Four strictly correlated electrons in a row of three Gaussian dots

On a continuous line, the density ρ is a sum of normalized peaks, with weights 2 for exp(−x²), 1 for exp(−(x − 3)²) and 1 for exp(−2(x − 5)²). Pairs at distance d repel with w = 1/d. V is the least mean repulsion of any plan, a joint distribution of the four positions with density ρ.

Bounds on the repulsion are rounded outwards (lower ones down, upper ones up), but the terms of a sum to the nearest. Gaps come from the printed numbers.

Let N(x) be the mean number to the left of x. For falling, convex w, Seidl's plan is optimal (Colombo, De Pascale and Di Marino): draw t uniformly from (0, 1), and put the electrons where N(x) = t, t + 1, t + 2 and t + 3. It keeps the count in every interval as steady as whole numbers allow. Here the electrons' territories meet at x = 0.00, 1.60 and 4.17.

To bound its energy, cut t into K equal slices. Since w is convex, a pair's mean repulsion in a slice is at least w at its mean distance (Jensen), and at most the chord of w there, drawn across all distances that the positions' ranges allow (w at the least, if they are unbounded). For K = 5, with the chords from unrounded positions:
t | ranges of the positions | mean positions | repulsion ≥ | ≤
0 to 0.2 | −∞ to −0.91, 0.00 to 0.18, 1.60 to 2.41, 4.17 to 4.60 | −1.24, 0.09, 2.07, 4.41 | 0.752 + 0.302 + 0.177 + 0.505 + 0.231 + 0.427 ≥ 2.39 | 2.94
0.2 to 0.4 | −0.91 to −0.60, 0.18 to 0.37, 2.41 to 2.82, 4.60 to 4.88 | −0.739, 0.273, 2.624, 4.745 | 0.988 + 0.297 + 0.182 + 0.425 + 0.224 + 0.471 ≥ 2.58 | 2.68
0.4 to 0.6 | −0.60 to −0.37, 0.37 to 0.59, 2.82 to 3.18, 4.88 to 5.13 | −0.479, 0.479, 3.000, 5.003 | 1.044 + 0.287 + 0.182 + 0.397 + 0.221 + 0.499 ≥ 2.63 | 2.72
0.6 to 0.8 | −0.37 to −0.18, 0.59 to 0.90, 3.18 to 3.59, 5.13 to 5.42 | −0.27, 0.74, 3.37, 5.27 | 0.990 + 0.275 + 0.181 + 0.380 + 0.221 + 0.526 ≥ 2.57 | 2.67
0.8 to 1 | −0.18 to 0.00, 0.90 to 1.60, 3.59 to 4.17, 5.42 to ∞ | −0.09, 1.18, 3.87, 5.70 | 0.787 + 0.253 + 0.173 + 0.372 + 0.221 + 0.546 ≥ 2.35 | 2.78

Averaging over the slices, with the last upper bound standing for V in gap/V:
K | V ≥ | V ≤ | gap/V | time
1 | 2.48 | no bound | – | 0.01 s
2 | 2.48 | 4.05 | 62% | 0.02 s
5 | 2.504 | 2.758 | 10% | 0.04 s
20 | 2.5149 | 2.5365 | 0.86% | 0.2 s
100 | 2.51591 | 2.51770 | 0.071% | 0.6 s
500 | 2.516000 | 2.516205 | 0.0081% | 3 s

The dual certificate is the Kantorovich potential u, whose slope at x is the leftward force from the other electrons when one is at x. With u(−∞) = 0, uncertified and from unrounded positions:
x | ρ | N(x) | the others | u′ | u
−1.5 | 0.12 | 0.034 | 0.0, 1.8, 4.3 | 0.55 | 1.16
−1 | 0.42 | 0.157 | 0.1, 2.3, 4.5 | 0.89 | 1.51
−0.5 | 0.88 | 0.480 | 0.5, 3.0, 5.0 | 1.21 | 2.06
0 | 1.1 | 1.000 | −3.1, 1.6, 4.2 | 0.35 | 2.55
0.5 | 0.88 | 1.521 | −0.5, 3.0, 5.0 | −0.89 | 2.24
1 | 0.43 | 1.845 | −0.1, 3.7, 5.5 | −0.59 | 1.86
1.5 | 0.18 | 1.983 | 0.0, 4.1, 6.1 | −0.24 | 1.66
2 | 0.23 | 2.074 | −1.3, 0.1, 4.4 | −0.18 | 1.54
2.5 | 0.44 | 2.239 | −0.8, 0.2, 4.7 | −0.07 | 1.48
3 | 0.56 | 2.500 | −0.5, 0.5, 5.0 | 0.01 | 1.46
3.5 | 0.45 | 2.762 | −0.2, 0.8, 5.4 | 0.08 | 1.48
4 | 0.32 | 2.944 | 0.0, 1.3, 5.8 | 0.11 | 1.54
4.5 | 0.54 | 3.142 | −1.0, 0.1, 2.2 | −0.28 | 1.46
5 | 0.81 | 3.498 | −0.5, 0.5, 3.0 | −0.33 | 1.31
5.5 | 0.49 | 3.841 | −0.1, 1.0, 3.7 | −0.39 | 1.13
6 | 0.11 | 3.977 | 0.0, 1.5, 4.1 | −0.35 | 0.94

Moving the peaks, with their shapes fixed (K = 200):
centres | V ≥ | V ≤
0, 1.5, 2.5 | 4.10468 | 4.10564
0, 2.25, 3.75 | 3.06529 | 3.06608
0, 4.5, 7.5 | 1.97049 | 1.97119
0, 6, 10 | 1.70220 | 1.70318